Barta and Temple with polynomials for a Coulomb-plus-quadratic potential in a ball

A particle in the unit ball, with ψ = 0 on the boundary, has H = −∇² + V with V = 4/r + 2r² (ħ²/2m = 1). E₀ is its lowest energy with angular momentum ℓ = 2. Enclose E₀.

Bounds are rounded outwards (lower ones down, upper ones up), the second level without V is rounded down, and energy variances are rounded up. Gaps and percentages come from the rounded numbers as printed.

Writing ψ = r²Yf(r), with Y a spherical harmonic, makes f a radial function in 7 dimensions, with ∇²f = f″ + 6f′/r and weight r⁶.

If f > 0 inside, Barta's inequality gives E₀ ≥ inf U, where U = Hf/f.

For f = (1 − r)(1 − 3r/4) = 1 − 7r/4 + 3r²/4, Hf = 29/(2r) − 35/2 + 3r + 2r² − 7r³/2 + 3r⁴/2, and
  r(4 − 3r)(U − 153/4) = 58 − 165r + 459r²/4 + 8r³ − 6r⁴ = (r − 3/4)²[(1 − r)(7 + 6r) + 353/40] + (504/5)(r − 67/96)² ≥ 0
so E₀ ≥ 153/4 = 38.25.

Without V the second level of this sector is j² > 82, with j the second zero of the Bessel function of order 5/2. As
  r(V − 6) = 4 − 6r + 2r³ = (1 − r)²(4 + 2r) ≥ 0
H's second level is E₁ ≥ 82 + 6 = 88 = ρ. If E₁ ≥ ρ, then (H − E₀)(H − ρ) ≥ 0, so a state of mean energy η < ρ and variance σ² gives Temple's bounds η − σ²/(ρ − η) ≤ E₀ ≤ η.

For f = 1 − 5r/3 + 2r²/3, (H − 41)f = 14/r − 57 + 71r − 76r²/3 − 10r³/3 + 4r⁴/3. Averaging over the normalized measure, ⟨rⁿ⟩ = 7/(n + 7). Then
  ‖f‖² = ⟨1 − 10r/3 + 37r²/9 − 20r³/9 + 4r⁴/9⟩ = 1 − 35/12 + 259/81 − 14/9 + 28/99 = 29/3564
  (f, (H − 41)f) = ⟨14/r − 241/3 + 526r/3 − 545r²/3 + 776r³/9 − 10r⁴ − 40r⁵/9 + 8r⁶/9⟩ = 49/3 − 241/3 + 1841/12 − 3815/27 + 2716/45 − 70/11 − 70/27 + 56/117 = −43/25740
  ‖(H − 41)f‖² = ⟨196/r² − 1596/r + 5237 − 26410r/3 + 23507r²/3 − 3180r³ + 148r⁴/9 + 3224r⁵/9 − 508r⁶/9 − 80r⁷/9 + 16r⁸/9⟩ = 1372/5 − 1862 + 5237 − 92435/12 + 164549/27 − 2226 + 1036/99 + 5642/27 − 3556/117 − 40/9 + 112/135 = 2663/8580
so η = 41 + (−43/25740)/(29/3564) = 76898/1885 and σ² = (2663/8580)/(29/3564) − (387/1885)² < 38.2. Thus E₀ ≥ 76898/1885 − 38.2/(88 − 76898/1885) > 39.98.

So 39.98 ≤ E₀ ≤ 40.80, a gap of 2.5% of the kinetic energy (33.3). Numerically (uncertified) E₀ ≈ 40.591. On the same scale the lower bounds 38.25 and 39.98 miss it by 7.0% and 1.8%, and the upper by 0.63%.